Gap of a frustration-free condensate with 5 modes

N bosons with annihilators a, b, c, d, e have the Hamiltonian H/N, where H = B₁†B₁ + B₂†B₂ + 2B₃†B₃ + B₄†B₄ + B₅†B₅ + 2B₆†B₆ and
B₁ = ac − b²
B₂ = ad − bc
B₃ = ae − bd
B₄ = bd − c²
B₅ = be − cd
B₆ = ce − d²
Bound the least nonzero level Δ as N → ∞.

All bounds are rounded outwards (lower ones down, upper ones up). The percentage width comes from the printed bounds.

H is a sum of positive terms hᵢⱼ, one for each pair of particles. On monomials in the creation operators it acts by differentiation, and is an integer matrix. It conserves n(b) + 2n(c) + 3n(d) + 4n(e). Two particles: H = [[1,−2], [−1,2]] on ac,b²; H = [[1,−1], [−1,1]] on ad,bc; H = [[2,−2,0], [−2,3,−2], [0,−1,2]] on ae,bd,c²; H = [[1,−1], [−1,1]] on be,cd; H = [[2,−4], [−2,4]] on ce,d²; and H = 0 on any other pair. So a pair term has norm 6.

Upper bounds. A condensate φ on which every B vanishes has zero energy. Move one boson to an eigenvector of the weighted sum of ∇B∇Bᵀ/|φ|². That state is an eigenstate of H/N up to an error of order 1/√N, so each nonzero eigenvalue x is at least Δ. For example, by amplitudes a:b:c:d:e,
1:0:0:0:0 has [[0,0,0,0,0], [0,0,0,0,0], [0,0,1,0,0], [0,0,0,1,0], [0,0,0,0,2]], x²(x − 1)²(x − 2) = 0, so Δ ≤ 1.
0:0:0:0:1 has [[2,0,0,0,0], [0,1,0,0,0], [0,0,2,0,0], [0,0,0,0,0], [0,0,0,0,0]], x²(x − 1)(x − 2)² = 0, so Δ ≤ 1.
16:8:4:2:1 has [[22,−76,48,16,32], [−76,285,−242,−20,−56], [48,−242,390,−192,−8], [16,−20,−192,496,−320], [32,−56,−8,−320,608]]/341, x²(3604711x³ − 19038371x² + 30574308x − 14699636) = 0, so Δ ≤ 0.8954.
1:1:1:1:1 has [[4,−5,0,−1,2], [−5,9,−4,1,−1], [0,−4,9,−6,1], [−1,1,−6,13,−7], [2,−1,1,−7,5]]/5, x²(5x³ − 40x² + 96x − 70) = 0, so Δ ≤ 1.422.
1:2:4:8:16 has [[592,−304,−12,−56,32], [−304,480,−188,−20,16], [−12,−188,645,−498,112], [−56,−20,−498,541,−140], [32,16,112,−140,38]]/341, so Δ ≤ 0.9352.

Lower bounds. H² sums products of pair terms that coincide (≥ 0), share one particle (T) or are disjoint (R ≥ 0). If T + tR ≥ κH for n particles and some fixed t, averaging over the n-subsets of N particles gives T + tR(n − 3)/(N − 3) ≥ κH(N − 2)/(n − 2). For large N the left side is at most H², so Δ ≥ κ/(n − 2). For n = 3, κ is the least generalized eigenvalue away from the zero mode. On the classes of connected states on which H acts:
a²c,ab²: H = [[2,−2], [−2,2]], T = [[2,−2], [−2,2]], κ = 1
a²d,abc,b³: H = [[2,−1,0], [−2,2,−6], [0,−1,6]], T = [[2,−2,6], [−4,7,−30], [2,−5,24]], κ² − 5κ + 3 = 0, κ = (5 − √13)/2
a²e,abd,ac²,b²c: H = [[4,−2,0,0], [−4,4,−2,−2], [0,−1,4,−2], [0,−1,−2,4]], T = [[8,−6,0,4], [−12,11,−2,−8], [0,−1,10,−8], [4,−4,−8,12]], 3κ³ − 20κ² + 38κ − 18 = 0, κ = 0.7120
abe,acd,b²d,bc²: H = [[3,−1,−4,0], [−1,3,−2,−2], [−2,−1,8,−2], [0,−1,−2,4]], T = [[8,0,−22,6], [0,7,−8,−6], [−11,−4,42,−12], [3,−3,−12,12]], 13κ³ − 118κ² + 298κ − 201 = 0, κ = 1.085
ace,ad²,b²e,bcd,c³: H = [[5,−4,−2,−2,0], [−2,6,0,−1,0], [−1,0,4,−1,0], [−2,−2,−2,5,−6], [0,0,0,−1,6]], T = [[16,−16,−8,−4,0], [−8,18,6,−5,6], [−4,6,10,−5,6], [−4,−10,−10,20,−36], [0,2,2,−6,24]], 19κ⁴ − 232κ³ + 996κ² − 1776κ + 1104 = 0, κ = 1.447
ade,bce,bd²,c²d: H = [[3,−1,−4,0], [−1,4,−4,−2], [−2,−2,10,−2], [0,−1,−2,4]], T = [[8,3,−28,6], [3,11,−24,−4], [−14,−12,66,−14], [3,−2,−14,12]], 19κ³ − 194κ² + 498κ − 307 = 0, κ = 0.9108
ae²,bde,c²e,cd²: H = [[4,−2,0,0], [−4,4,−2,−2], [0,−1,6,−4], [0,−1,−4,6]], T = [[8,−6,0,4], [−12,11,−2,−8], [0,−1,24,−22], [4,−4,−22,26]], 5κ³ − 41κ² + 91κ − 46 = 0, κ = 0.7167
be²,cde,d³: H = [[2,−1,0], [−2,3,−12], [0,−2,12]], T = [[2,−3,12], [−6,21,−108], [4,−18,96]], κ² − 9κ + 6 = 0, κ = (9 − √57)/2
ce²,d²e: H = [[4,−4], [−4,4]], T = [[8,−8], [−8,8]], κ = 2
So Δ ≥ 0.697.
For n = 4, t = 1, κ is the least generalized eigenvalue away from the zero mode. On the worst classes of connected states on which H acts:
a³c,a²b²: H = [[3,−2], [−3,2]], T + R = [[6,−4], [−6,4]], κ = 2
a³d,a²bc,ab³: H = [[3,−1,0], [−3,3,−6], [0,−2,6]], T + R = [[6,−4,6], [−12,16,−36], [6,−12,30]], κ² − 7κ + 8 = 0, κ = (7 − √17)/2
a³e,a²bd,a²c²,ab²c,b⁴: H = [[6,−2,0,0,0], [−6,5,−2,−2,0], [0,−1,6,−2,0], [0,−2,−4,5,−12], [0,0,0,−1,12]], T + R = [[24,−12,0,4,0], [−36,24,−4,−12,24], [0,−2,28,−14,24], [12,−12,−28,36,−168], [0,2,4,−14,120]], 4κ⁴ − 87κ³ + 620κ² − 1704κ + 1408 = 0, κ = 1.433
ae³,bde²,c²e²,cd²e,d⁴: H = [[6,−2,0,0,0], [−6,5,−2,−2,0], [0,−1,10,−4,0], [0,−2,−8,8,−24], [0,0,0,−2,24]], T + R = [[24,−12,0,4,0], [−36,24,−4,−14,48], [0,−2,80,−46,96], [12,−14,−92,108,−624], [0,4,16,−52,480]], 7κ⁴ − 246κ³ + 2486κ² − 8816κ + 8288 = 0, κ = 1.454
be³,cde²,d³e: H = [[3,−1,0], [−3,5,−12], [0,−4,12]], T + R = [[6,−6,12], [−18,50,−132], [12,−44,120]], κ² − 12κ + 16 = 0, κ = 6 − 2√5
So Δ ≥ 0.716.

Lower bounds on Δ as n grows. Knabe's version uses only the n-particle gap ε and the pair term's norm, and the other columns are κ/(n − 2):
n | largest matrix | gap ε of H ≥ | Knabe (ε − 6)/(n − 2) | t = 0 | t = 1 | t = 100 | seconds
3 | 5 | 2.763 | none | 0.697 | 0.697 | 0.697 | 0.07
4 | 8 | 3.512 | none | 0.708 | 0.716 | 0.719 | 0.1
5 | 12 | 4.266 | none | 0.711 | 0.721 | 0.735 | 0.1
7 | 24 | 5.8 | none | 0.722 | 0.733 | 0.743 | 0.2
10 | 55 | 8.17 | 0.271 | 0.740 | 0.749 | 0.755 | 0.4
15 | 150 | 12.25 | 25/52 | 0.759 | 0.772 | 0.775 | 2

So 0.775 ≤ Δ ≤ 0.8954, a width of 13% of the upper bound. A worst state (uncertified) at n = 15, t = 100 has mean composition 86:9:<1:4:1%, against 75:19:5:1:<1% for the best condensate above.